The spinless Salpeter equation for two quarks of mass 0.5 GeV in a Martin-type power law

In the continuum in three dimensions (ħ = c = 1, r in GeV⁻¹), H = 2√(p² + 0.25) + V(r), with V = 7r^(1/10) − 8. Bound the lowest level E for ℓ = 0, 1 and 2. Gaps are relative to the kinetic energy, without the rest mass.

Bounds are rounded outwards (lower ones down, upper ones up). Gaps and other percentages come from the printed numbers.

Two local substitutes for the root give lower bounds. One is Herbst's inequality, which in the sector ℓ is |p| ≥ C/r with C = 2Γ(ℓ/2 + 1)²/Γ(ℓ/2 + ½)². It's applied after √(p² + 0.25) ≥ s|p| + 0.5√(1 − s²) for any s in [0, 1]. The other uses that the square root is operator monotone: for any φ(r), 0.25 + p² ≥ M = 0.25 + φ′ + (2ℓ + 2)φ/r − φ², so H ≥ V + 2√M if M ≥ 0. From above, the root lies below each tangent (0.25 + p² + μ²)/(2μ), which gives a Schrödinger operator, and Ritz's method can take it exactly in momentum space. All bounds are proved in interval arithmetic. Brackets show the gap to the best bound on the other side.

For ℓ = 0, where the kinetic energy is about 0.476 (uncertified):
- With C = 2/π and s = 0.71, V + 1.42C/r ≥ −0.1189, with its minimum at r ≈ 1.3, and the mass adds about 0.7042, so E ≥ 0.585 (93%).
- φ = 0.5 gives M = 1/r and E ≥ 0.914 (24%), tightest at r ≈ 1.8.
- φ = 0.27 + 0.163r e^(−0.2r) gives M = 0.54/r + 0.1771 + 0.489e^(−0.2r) − 0.12062r e^(−0.2r) − 0.026569r²e^(−0.4r) and E ≥ 0.998 (6.4%), tightest at r ≈ 1.2 and 4.1.
- The best φ solves a Klein–Gordon problem: a validated node count shows 0.25 + p² ≥ max(1.014 − V, 0)²/4, so E ≥ 1.014 (3.0%).
- The nonrelativistic tangent μ = 0.5 adds 1 to the level of p²/0.5 + V, at most 0.1492, so E ≤ 1.150 (29%).
- The tangent μ = 0.73 adds about 1.0725 to the level of p²/0.73 + V, at most 0.0037, so E ≤ 1.077 (13%).
- The radial function e^(−0.6r) has ⟨V⟩ ≈ −0.4473 and ⟨p²⟩ = 0.36, so Jensen's inequality would put its kinetic term below 1.5621. Its momentum density, ∝ p²/(p² + 0.36)⁴, gives about 1.4793, so E ≤ 1.032 (3.8%).
- Polynomials of 4, 6 and 8 terms times e^(−r) give E ≤ 1.02836, 1.02833 and 1.02833 (1.1 s).
So 1.014 ≤ E ≤ 1.02833, a gap of 3.0%. The last Ritz step gained under 0.1% of that.

For ℓ = 1, where the kinetic energy is about 0.498 (uncertified):
- With C = π/2 and s = 0.74, V + 1.48C/r ≥ 0.5877, with its minimum at r ≈ 3.0, and the mass adds about 0.6726, so E ≥ 1.260 (50%).
- φ = 0.5 gives M = 2/r and E ≥ 1.444 (13%), tightest at r ≈ 3.2.
- φ = 0.32 + 0.0799r e^(−0.1r) gives M = 1.28/r + 0.1476 + 0.3995e^(−0.1r) − 0.059126r e^(−0.1r) − 0.00638401r²e^(−0.2r) and E ≥ 1.494 (2.6%), tightest at r ≈ 2.8 and 8.1.
- The best φ gives E ≥ 1.5015 (1.1%).
- The nonrelativistic tangent μ = 0.5 adds 1 to the level of p²/0.5 + V, at most 0.62040, so E ≤ 1.6204 (24%).
- The tangent μ = 0.74 adds about 1.07784 to the level of p²/0.74 + V, at most 0.46096, so E ≤ 1.5388 (7.5%).
- The radial function r e^(−0.59r) has ⟨V⟩ ≈ 0.01303 and ⟨p²⟩ = 0.3481, so Jensen's inequality would put its kinetic term below 1.54674. Its momentum density, ∝ p⁴/(p² + 0.3481)⁶, gives about 1.49689, so E ≤ 1.5100 (1.7%).
- Polynomials of 4, 6 and 8 terms times r e^(−0.8r) give E ≤ 1.506925, 1.506924 and 1.506924 (1.8 s).
So 1.5015 ≤ E ≤ 1.506924, a gap of 1.1%. The last Ritz step gained under 0.1% of that.

For ℓ = 2, where the kinetic energy is about 0.513 (uncertified):
- With C = 8/π and s = 0.74, V + 1.48C/r ≥ 0.9733, with its minimum at r ≈ 4.6, and the mass adds about 0.6726, so E ≥ 1.645 (34%).
- φ = 0.5 gives M = 3/r and E ≥ 1.769 (9.5%), tightest at r ≈ 4.5.
- φ = 0.25 + 0.0917r e^(−0.1r) gives M = 1.5/r + 0.1875 + 0.6419e^(−0.1r) − 0.05502r e^(−0.1r) − 0.00840889r²e^(−0.2r) and E ≥ 1.8116 (1.2%), tightest at r ≈ 3.2 and 7.0.
- The best φ gives E ≥ 1.8147 (0.57%).
- The nonrelativistic tangent μ = 0.5 adds 1 to the level of p²/0.5 + V, at most 0.92931, so E ≤ 1.9294 (22%).
- The tangent μ = 0.75 adds about 1.08333 to the level of p²/0.75 + V, at most 0.75855, so E ≤ 1.8419 (5.3%).
- The radial function r² e^(−0.59r) has ⟨V⟩ ≈ 0.30951 and ⟨p²⟩ = 0.3481, so Jensen's inequality would put its kinetic term below 1.54674. Its momentum density, ∝ p⁶/(p² + 0.3481)⁸, gives about 1.51058, so E ≤ 1.8201 (1.1%).
- Polynomials of 4, 6 and 8 terms times r² e^(−0.8r) give E ≤ 1.817637, 1.817636 and 1.817636 (1.5 s).
So 1.8147 ≤ E ≤ 1.817636, a gap of 0.57%. The last Ritz step gained under 0.1% of that.

The step from ℓ = 0 to ℓ = 1 is therefore between 0.473 and 0.493 GeV.